12 repelling beads joined by 14 springs into two beads bridged by strands of 2, 4, 4 and 4 springs

Classical beads a to l move in three dimensions. Each of the springs ab, af, bc, bi, bl, cd, de, dg, dj, ef, gh, hi, jk, kl has the energy r²/2, and each of the 66 pairs of beads adds 1/r, r being their distance. Springs can cross. Enclose the lowest energy E₀.

Bounds are rounded outwards (lower ones down, upper ones up), the best c down, and energies in other dimensions up. Unless stated otherwise, gaps come from the printed bounds, and shares of the gap are rounded so that they add up.

For any w > 0, 1/r ≥ m(w) − wr²/2 with m = (3/2)w^(1/3), and equality at w = 1/r³. Giving each pair a weight w leaves Σ m(w) plus a quadratic form in the positions, with the matrix Ω = L − L(w), where L is the springs' graph Laplacian and L(w) that of the weights. So Ω ⪰ 0 proves E₀ ≥ Σ m(w).

Equal weights. The degrees are 2, 4, 2, 4, 2, 2, 2, 2, 2, 2, 2, 2, and det(λ − L) = λ(λ − 1)(λ − 2)²(λ − 3)(λ − 5)(λ² − 4λ + 2)²(λ² − 7λ + 8). Its lowest nonzero root, 0.5858, must cover the eigenvalue 12w of L(w), so w = 0.04881 (rounded down) and E₀ ≥ 36.18.

Paths. There are 14, 22, 21, 9 pairs at graph distances D = 1, 2, 3, 4. Try w = c/D³. By Cauchy–Schwarz a pair's r² is at most D times the sum of r² along a shortest path, so it loads each spring there by c/D², shared equally among such paths. The loads, divided by c, are
ab bi bl de dg dj: 1 + 4/4 + (11/2)/9 + 3/16 = 2.7986
bc cd: 1 + 4/4 + (9/2)/9 + 2/16 = 2.625
af ef gh hi jk kl: 1 + 2/4 + (7/2)/9 + (7/3)/16 = 2.0347
Loads up to 1 keep Ω ⪰ 0, so c ≈ 0.3573. The unrounded c gives m ≈ 1.0644, 0.5322, 0.3548, 0.2661 and E₀ ≥ 36.45. Testing Ω directly allows c = 0.4838, for 40.33.

Free weights. E is convex in the Gram matrix of the beads, so its minimum in 11 dimensions is easy to find, and its unrounded distances give the best w, here rounded down.
pairs | D | r | w | m | r in 3D
ab bi bl de dg dj | 1 | 1.557 | 0.265 | 0.9635 | 1.57
af ef gh hi jk kl | 1 | 1.320 | 0.434 | 1.1357 | 1.34
bc cd | 1 | 1.328 | 0.427 | 1.1295 | 1.21
ac ce cg ci cj cl | 2 | 2.099 | 0.108 | 0.7143 | 1.94
ae gi jl | 2 | 2.198 | 0.0941 | 0.6823 | 2.27
ai al eg ej gj il | 2 | 2.669 | 0.0526 | 0.5620 | 2.72
bd | 2 | 2.271 | 0.0853 | 0.6603 | 2.42
bf bh bk df dh dk | 2 | 2.553 | 0.06 | 0.5872 | 2.59
ad be bg bj di dl | 3 | 2.723 | 0.0495 | 0.5508 | 2.82
ah ak eh ek fg fi fj fl gk hj hl ik | 3 | 3.494 | 0.0234 | 0.4290 | 3.55
cf ch ck | 3 | 2.479 | 0.0656 | 0.6050 | 2.29
ag aj ei el gl ij | 4 | 3.457 | 0.0241 | 0.4333 | 3.54
fh fk hk | 4 | 3.922 | 0.0165 | 0.3819 | 3.96
Ω has the diagonal 0.849, 2.364, 0.301, 2.364, 0.849, 0.82, 0.849, 0.82, 0.849, 0.849, 0.82, 0.849, and exact elimination finds only the positive pivots 0.849, 1.73, 0.154, 0.437, 0.531, 0.003, 0.403, 0.190, 0.005, 0.008, 0.007. So E₀ ≥ 42.755. Weights of 14 digits (0.01 s) give 42.775, and with the best of 150 descents in 3D,
42.775 ≤ E₀ ≤ 42.853.

Relative to the upper bound, the gap is 16% with equal weights, 15% with paths, 5.9% with the best c and 0.18% with free weights. The relaxed optimum spans 4 dimensions (numerically), with Σx² = 14.8, 14.8, 9.83, 0.859 along its principal axes. The trial has Σx² = 15.3, 15.3, 10.6. Of the gap, from unrounded values, 4.9% is the quadratic form Ω, and the tangents lose 95.1%, led by the rows of ac (34.7%), bc (25.0%) and cf (14.6%). The best energies found in 1D (62.027) and in 2D (45.099) obey the same bound.